A lower bound worked in full for NPS, (4e, 4o)

The model geometry is linear, with these bond lengths in Å: P–N 1.50; P–S 1.89. H is the Coulomb Hamiltonian of 4 electrons in the 4 natural orbitals of a ¹A₁ CASSCF/cc-pVDZ solution, with 17 inner orbitals (11 a₁, 3 b₁, 3 b₂) kept full.

Orbitals (C2v labels; main atomic weights):
1 (b₁), 2 (b₂): π(P–N); N 2p 61%, P 3p 31%
3 (b₁), 4 (b₂): π*(P–N, P–S); P 3p 48%, N 2p 38%

With E_pq = Σ_σ a†_pσ a_qσ, and leaving out the constant energy of the nuclei and inner orbitals, H = Σ h_pq E_pq + ½ Σ (pq|rs)(E_pq E_rs − δ_qr E_ps). The integrals below, rounded to whole millihartrees (mEh), define this finite model, whose lower bounds say nothing about the continuum. Those not related to them by permutation symmetry are zero.
h₁₁ = −1754, h₂₂ = −1754, h₃₃ = −1387, h₄₄ = −1387, h₁₃ = −295, h₂₄ = 295
(11|11) = 469, (22|22) = 469, (33|33) = 460, (44|44) = 460, (11|22) = 430, (11|33) = 451, (11|44) = 417, (22|33) = 417, (22|44) = 451, (33|44) = 423
(12|12) = 20, (13|13) = 143, (14|14) = 13, (23|23) = 13, (24|24) = 143, (34|34) = 19
(11|13) = 107, (11|24) = −96, (12|14) = −6, (12|23) = 6, (12|34) = −17, (13|22) = 96, (13|24) = −117, (13|33) = 98, (13|44) = 88, (14|23) = −13, (14|34) = 5, (22|24) = −107, (23|34) = −5, (24|33) = −88, (24|44) = −98

Enclose its lowest singlet energy E by a trial state and a certificate short enough to check.

Energy bounds are rounded outwards (lower ones down, upper ones up), and floors on eigenvalues and the certificate's constant are rounded down. Gaps come from the printed energies.

The determinant Φ with occupations |2200⟩ has E₀ = 2h₁₁ + 2h₂₂ + (11|11) + (22|22) + 4(11|22) − 2(12|12) = −4398. These orthogonal functions have its spin:
E₃₁E₄₂Φ, with squared norm 4 and coupling to Φ 4(13|24) − 2(14|23) = −442
E₃₁²Φ/2, with coupling to Φ (13|13) = 143, lies −2h₁₁ + 2h₃₃ − (11|11) + (33|33) − 4(11|22) + 4(22|33) + 2(12|12) − 2(23|23) = 687 above it
E₄₂²Φ/2, with coupling to Φ (24|24) = 143
E₃₁²E₄₂²Φ/4, with coupling to Φ 0
On Φ and these, H − E₀ has the lower triangle [0; −442, 3834; 143, −434, 687; 143, −434, 0, 687; 0, −442, 143, 143, 1424]. The coefficients 1, 0.08, −0.15, −0.15, 0.05 give E ≤ −4398 − 84.5014/1.0731 ≤ −4476.74. Full CI, which is numerically exact, gives E ≤ −4478.946, so the correlation energy E₀ − E is 80.946 mEh.

On 4 electrons, H is a sum over pairs of K = (h + h′)/3 + v, where h and h′ act on the pair's two electrons and v is their repulsion. A singlet has on average 3 singlet and 3 triplet pairs. Each costs at least K's lowest eigenvalue for its spin (the D condition). The normalized pair 11 has 2×(−1754)/3 + 469 = −700.3, and 12 has (−1754 − 1754)/3 + 430 ± 20. Here are K's blocks, as rounded lower triangles, each with a floor on its eigenvalues that was proved by exact elimination.
Singlet 11, 13, 22, 24, 33, 44: [−700.3; 12.3, −453.0; 20.0, 8.5, −700.3; −8.5, −30.0, −12.3, −453.0; 143.0, −0.5, 13.0, −7.1, −464.7; 13.0, 7.1, 143.0, 0.5, 19.0, −464.7] ≥ −778.0
Singlet 12, 14, 23, 34: [−719.3; −3.7, −617.0; 3.7, −134.0, −617.0; −130.0, −5.3, 5.3, −482.7] ≥ −777.0
Triplet 12, 14, 23, 34: [−759.3; 8.3, −643.0; 8.3, 100.0, −643.0; −104.0, −15.3, −15.3, −520.7] ≥ −798.4
Triplet 13, 24: [−739.0; −4.0, −739.0] ≥ −743.0
So E ≥ −3×778.0 − 3×798.4 = −4729.2, a gap of 309% of the correlation energy.

Holes give the Q condition. The full shell has the Fock elements F₁₁ = −1754 + 469 + 2×430 − 20 + 2×451 − 143 + 2×417 − 13 = 1135, F₂₂ = −1754 + 469 + 2×430 − 20 + 2×417 − 13 + 2×451 − 143 = 1135, F₃₃ = −1387 + 460 + 2×451 − 143 + 2×417 − 13 + 2×423 − 19 = 1480, F₄₄ = −1387 + 460 + 2×417 − 13 + 2×451 − 143 + 2×423 − 19 = 1480, F₁₃ = 267 and F₂₄ = −267, and the energy tr(h + F) = −1052. Its 4 holes have −F for h and the same repulsion, and form 3 singlet and 3 triplet pairs.
Singlet 11, 13, 22, 24, 33, 44: [−287.7; 25.5, −277.7; 20.0, 8.5, −287.7; −8.5, −30.0, −25.5, −277.7; 143.0, 12.7, 13.0, −7.1, −526.7; 13.0, 7.1, 143.0, −12.7, 19.0, −526.7] ≥ −603.0
Singlet 12, 14, 23, 34: [−306.7; −13.0, −441.7; 13.0, −134.0, −441.7; −130.0, 4.0, −4.0, −544.7] ≥ −602.0
Triplet 12, 14, 23, 34: [−346.7; −1.0, −467.7; −1.0, 100.0, −467.7; −104.0, −6.0, −6.0, −582.7] ≥ −622.3
Triplet 13, 24: [−563.7; −4.0, −563.7] ≥ −567.7
So E ≥ −1052 − 3×603.0 − 3×622.3 = −4727.9, a gap of 308%.

Subtracting squares first does better. Let γ_pq = ⟨E_pq⟩ and Γ_pq,rs = Σ_στ ⟨a†_pσ a†_qτ a_sτ a_rσ⟩ = Γ_qp,sr = Γ_rs,pq in a real state, so that ⟨H⟩ = Σ h_pq γ_pq + ½ Σ (pr|qs) Γ_pq,rs. ‖B‖² is ⟨B†B⟩ summed over any spin components, P†_pq = a†_p↑a†_q↓ + a†_q↑a†_p↓ (one term if p = q), and σ_pq = a†_p σ a_q with Pauli's matrices.
s₁ = ‖E₁₃ − E₂₄ + 0.33E₃₁ − 0.33E₄₂‖² = 0.1089γ₁₁ + 0.1089γ₂₂ + γ₃₃ + γ₄₄ + 1.1089Γ₁₃,₃₁ + 1.1089Γ₂₄,₄₂ + 0.66Γ₁₁,₃₃ − 1.32Γ₁₂,₃₄ − 2.2178Γ₁₄,₃₂ + 0.66Γ₂₂,₄₄
s₂ = ‖P†₁₁ + P†₂₂ + 0.22P†₃₃ + 0.22P†₄₄‖² = 2.0968 − γ₁₁ − γ₂₂ − 0.0484γ₃₃ − 0.0484γ₄₄ + 0.5Γ₁₁,₁₁ + 0.5Γ₂₂,₂₂ + 0.0242Γ₃₃,₃₃ + 0.0242Γ₄₄,₄₄ + Γ₁₁,₂₂ + 0.22Γ₁₁,₃₃ + 0.22Γ₁₁,₄₄ + 0.22Γ₂₂,₃₃ + 0.22Γ₂₂,₄₄ + 0.0484Γ₃₃,₄₄
s₃ = ‖E₂₃ + 0.82E₂₁ − 0.65E₁₄ − 0.61E₄₃‖² = 0.6724γ₁₁ + 1.3721γ₃₃ + 0.4225γ₄₄ + 1.64γ₁₃ + 0.6724Γ₁₂,₂₁ + 0.4225Γ₁₄,₄₁ + Γ₂₃,₃₂ + 0.3721Γ₃₄,₄₃ − 1.066Γ₁₁,₂₄ + 1.64Γ₁₂,₂₃ − 1.3Γ₁₃,₄₂ + 0.793Γ₁₃,₄₄ − 1.0004Γ₁₄,₂₃ − 1.22Γ₂₃,₃₄
s₄ = ‖E₁₄ − 0.82E₁₂ − 0.65E₂₃ + 0.61E₃₄‖² = 0.6724γ₂₂ + 0.4225γ₃₃ + 1.3721γ₄₄ − 1.64γ₂₄ + 0.6724Γ₁₂,₂₁ + Γ₁₄,₄₁ + 0.4225Γ₂₃,₃₂ + 0.3721Γ₃₄,₄₃ − 1.64Γ₁₂,₄₁ + 1.066Γ₁₃,₂₂ − 1.3Γ₁₃,₄₂ − 1.0004Γ₁₄,₂₃ + 1.22Γ₁₄,₄₃ − 0.793Γ₂₄,₃₃
s₅ = ‖P†₂₂ − P†₁₁ + 0.15P†₄₄ − 0.15P†₃₃‖² = 2.045 − γ₁₁ − γ₂₂ − 0.0225γ₃₃ − 0.0225γ₄₄ + 0.5Γ₁₁,₁₁ + 0.5Γ₂₂,₂₂ + 0.01125Γ₃₃,₃₃ + 0.01125Γ₄₄,₄₄ − Γ₁₁,₂₂ + 0.15Γ₁₁,₃₃ − 0.15Γ₁₁,₄₄ − 0.15Γ₂₂,₃₃ + 0.15Γ₂₂,₄₄ − 0.0225Γ₃₃,₄₄
s₆ = ‖E₁₃ + E₂₄ + 0.01E₃₁ + 0.01E₄₂‖² = 0.0001γ₁₁ + 0.0001γ₂₂ + γ₃₃ + γ₄₄ + 1.0001Γ₁₃,₃₁ + 1.0001Γ₂₄,₄₂ + 0.02Γ₁₁,₃₃ + 0.04Γ₁₂,₃₄ + 2.0002Γ₁₄,₃₂ + 0.02Γ₂₂,₄₄
s₇ = ‖σ₁₁ − 0.62σ₁₃‖² = 3γ₁₁ + 1.1532γ₃₃ − 3.72γ₁₃ − 3Γ₁₁,₁₁ − 0.7688Γ₁₃,₁₃ − 0.3844Γ₁₃,₃₁ + 3.72Γ₁₁,₁₃
s₈ = ‖σ₂₂ + 0.62σ₂₄‖² = 3γ₂₂ + 1.1532γ₄₄ + 3.72γ₂₄ − 3Γ₂₂,₂₂ − 0.7688Γ₂₄,₂₄ − 0.3844Γ₂₄,₄₂ − 3.72Γ₂₂,₂₄
s₉ = ‖E₂₁ − 0.76E₂₃ + 0.4E₁₄ − 0.33E₄₃‖² = γ₁₁ + 0.6865γ₃₃ + 0.16γ₄₄ − 1.52γ₁₃ + Γ₁₂,₂₁ + 0.16Γ₁₄,₄₁ + 0.5776Γ₂₃,₃₂ + 0.1089Γ₃₄,₄₃ + 0.8Γ₁₁,₂₄ − 1.52Γ₁₂,₂₃ − 0.608Γ₁₃,₄₂ − 0.264Γ₁₃,₄₄ − 0.66Γ₁₄,₂₃ + 0.5016Γ₂₃,₃₄
s₁₀ = ‖E₁₂ + 0.76E₁₄ − 0.4E₂₃ − 0.33E₃₄‖² = γ₂₂ + 0.16γ₃₃ + 0.6865γ₄₄ + 1.52γ₂₄ + Γ₁₂,₂₁ + 0.5776Γ₁₄,₄₁ + 0.16Γ₂₃,₃₂ + 0.1089Γ₃₄,₄₃ + 1.52Γ₁₂,₄₁ − 0.8Γ₁₃,₂₂ − 0.608Γ₁₃,₄₂ − 0.66Γ₁₄,₂₃ − 0.5016Γ₁₄,₄₃ + 0.264Γ₂₄,₃₃

In ⟨H⟩ − 158.9s₁ − 53s₂ − 17s₃ − 16s₄ − 35s₅ − 42.4s₆ − 4.8s₇ − 4.7s₈ − 7s₉ − 7s₁₀, these coefficients change:
constant: −2.0968×53 − 2.045×35 ≥ −182.71
γ₁₁: −1754 − 0.1089×158.9 + 53 − 0.6724×17 + 35 − 0.0001×42.4 − 3×4.8 − 7 ≈ −1716.14
γ₂₂: −1754 − 0.1089×158.9 + 53 − 0.6724×16 + 35 − 0.0001×42.4 − 3×4.7 − 7 ≈ −1715.17
γ₃₃: −1387 − 158.9 + 0.0484×53 − 1.3721×17 − 0.4225×16 + 0.0225×35 − 42.4 − 1.1532×4.8 − 0.6865×7 − 0.16×7 ≈ −1626.49
γ₄₄: −1387 − 158.9 + 0.0484×53 − 0.4225×17 − 1.3721×16 + 0.0225×35 − 42.4 − 1.1532×4.7 − 0.16×7 − 0.6865×7 ≈ −1625.43
γ₁₃: −590 − 1.64×17 + 3.72×4.8 + 1.52×7 ≈ −589.38
γ₂₄: 590 + 1.64×16 − 3.72×4.7 − 1.52×7 ≈ 588.12
Γ₁₁,₁₁: 234.5 − 0.5×53 − 0.5×35 + 3×4.8 = 204.9
Γ₁₂,₂₁: 20 − 0.6724×17 − 0.6724×16 − 7 − 7 ≈ −16.19
Γ₁₃,₁₃: 451 + 0.7688×4.8 ≈ 454.69
Γ₁₃,₃₁: 143 − 1.1089×158.9 − 1.0001×42.4 + 0.3844×4.8 ≈ −73.76
Γ₁₄,₄₁: 13 − 0.4225×17 − 16 − 0.16×7 − 0.5776×7 ≈ −15.35
Γ₂₂,₂₂: 234.5 − 0.5×53 − 0.5×35 + 3×4.7 = 204.6
Γ₂₃,₃₂: 13 − 17 − 0.4225×16 − 0.5776×7 − 0.16×7 ≈ −15.92
Γ₂₄,₂₄: 451 + 0.7688×4.7 ≈ 454.61
Γ₂₄,₄₂: 143 − 1.1089×158.9 − 1.0001×42.4 + 0.3844×4.7 ≈ −73.8
Γ₃₃,₃₃: 230 − 0.0242×53 − 0.01125×35 ≈ 228.32
Γ₃₄,₄₃: 19 − 0.3721×17 − 0.3721×16 − 0.1089×7 − 0.1089×7 ≈ 5.2
Γ₄₄,₄₄: 230 − 0.0242×53 − 0.01125×35 ≈ 228.32
Γ₁₁,₁₃: 214 − 3.72×4.8 ≈ 196.14
Γ₁₁,₂₂: 20 − 53 + 35 = 2
Γ₁₁,₂₄: −12 + 1.066×17 − 0.8×7 ≈ 0.52
Γ₁₁,₃₃: 143 − 0.66×158.9 − 0.22×53 − 0.15×35 − 0.02×42.4 ≈ 20.37
Γ₁₁,₄₄: 13 − 0.22×53 + 0.15×35 = 6.59
Γ₁₂,₂₃: 12 − 1.64×17 + 1.52×7 = −5.24
Γ₁₂,₃₄: −234 + 1.32×158.9 − 0.04×42.4 ≈ −25.95
Γ₁₂,₄₁: −12 + 1.64×16 − 1.52×7 = 3.6
Γ₁₃,₂₂: 12 − 1.066×16 + 0.8×7 ≈ 0.54
Γ₁₃,₄₂: −26 + 1.3×17 + 1.3×16 + 0.608×7 + 0.608×7 ≈ 25.41
Γ₁₃,₄₄: 10 − 0.793×17 + 0.264×7 ≈ −1.63
Γ₁₄,₂₃: −34 + 1.0004×17 + 1.0004×16 + 0.66×7 + 0.66×7 ≈ 8.25
Γ₁₄,₃₂: −234 + 2.2178×158.9 − 2.0002×42.4 ≈ 33.6
Γ₁₄,₄₃: 10 − 1.22×16 + 0.5016×7 ≈ −6.01
Γ₂₂,₂₄: −214 + 3.72×4.7 ≈ −196.52
Γ₂₂,₃₃: 13 − 0.22×53 + 0.15×35 = 6.59
Γ₂₂,₄₄: 143 − 0.66×158.9 − 0.22×53 − 0.15×35 − 0.02×42.4 ≈ 20.37
Γ₂₃,₃₄: −10 + 1.22×17 − 0.5016×7 ≈ 7.23
Γ₂₄,₃₃: −10 + 0.793×16 − 0.264×7 = 0.84
Γ₃₃,₄₄: 19 − 0.0484×53 + 0.0225×35 ≈ 17.22
Sharing each, unrounded, among its equal moments gives new integrals, and a new K.
Singlet 11, 13, 22, 24, 33, 44: [−734.29; −0.22, −733.28; 2.00, 0.38, −734.24; 0.37, −4.29, −0.34, −732.72; 20.37, −0.33, 6.59, 0.59, −627.68; 6.59, −1.15, 20.37, 0.03, 17.22, −626.97] ≥ −738.35
Singlet 12, 14, 23, 34: [−729.96; 3.82, −712.20; −4.85, 20.93, −712.81; −25.97, −13.24, 13.63, −655.78] ≥ −738.21
Triplet 12, 14, 23, 34: [−697.58; 0.22, −681.51; −0.39, −12.67, −680.96; 0.03, −7.23, −6.40, −666.17] ≥ −697.61
Triplet 13, 24: [−585.76; −29.71, −585.12] ≥ −615.16
So E ≥ −182.71 − 3×738.35 − 3×697.61 = −4490.59, a gap of 14%, and with the short trial state −4490.59 ≤ E ≤ −4476.74.

What each square buys, with the weights optimized afresh each time:
square | E ≥ with those up to it | E ≥ with all but it
s₁ | −4543.8 | −4709
s₂ | −4519.4 | −4539.4
s₃ | −4515.8 | −4498.1
s₄ | −4512.4 | −4498.1
s₅ | −4501.6 | −4511.8
s₆ | −4501.3 | −4493.8
s₇ | −4501.0 | −4495.3
s₈ | −4491.2 | −4495.3
s₉ | −4490.9 | −4490.9
s₁₀ | −4489.8 | −4490.9

A semidefinite program over all squares of aa, a†a† and a†a (DQG) certifies −4482.00 (a gap of 3.8%, in 0.03 s). Adding T1 and T2′, the sums of two squares of cubic operators whose three-electron terms cancel, gives −4479.899 (a gap of 1.2%, in 0.07 s).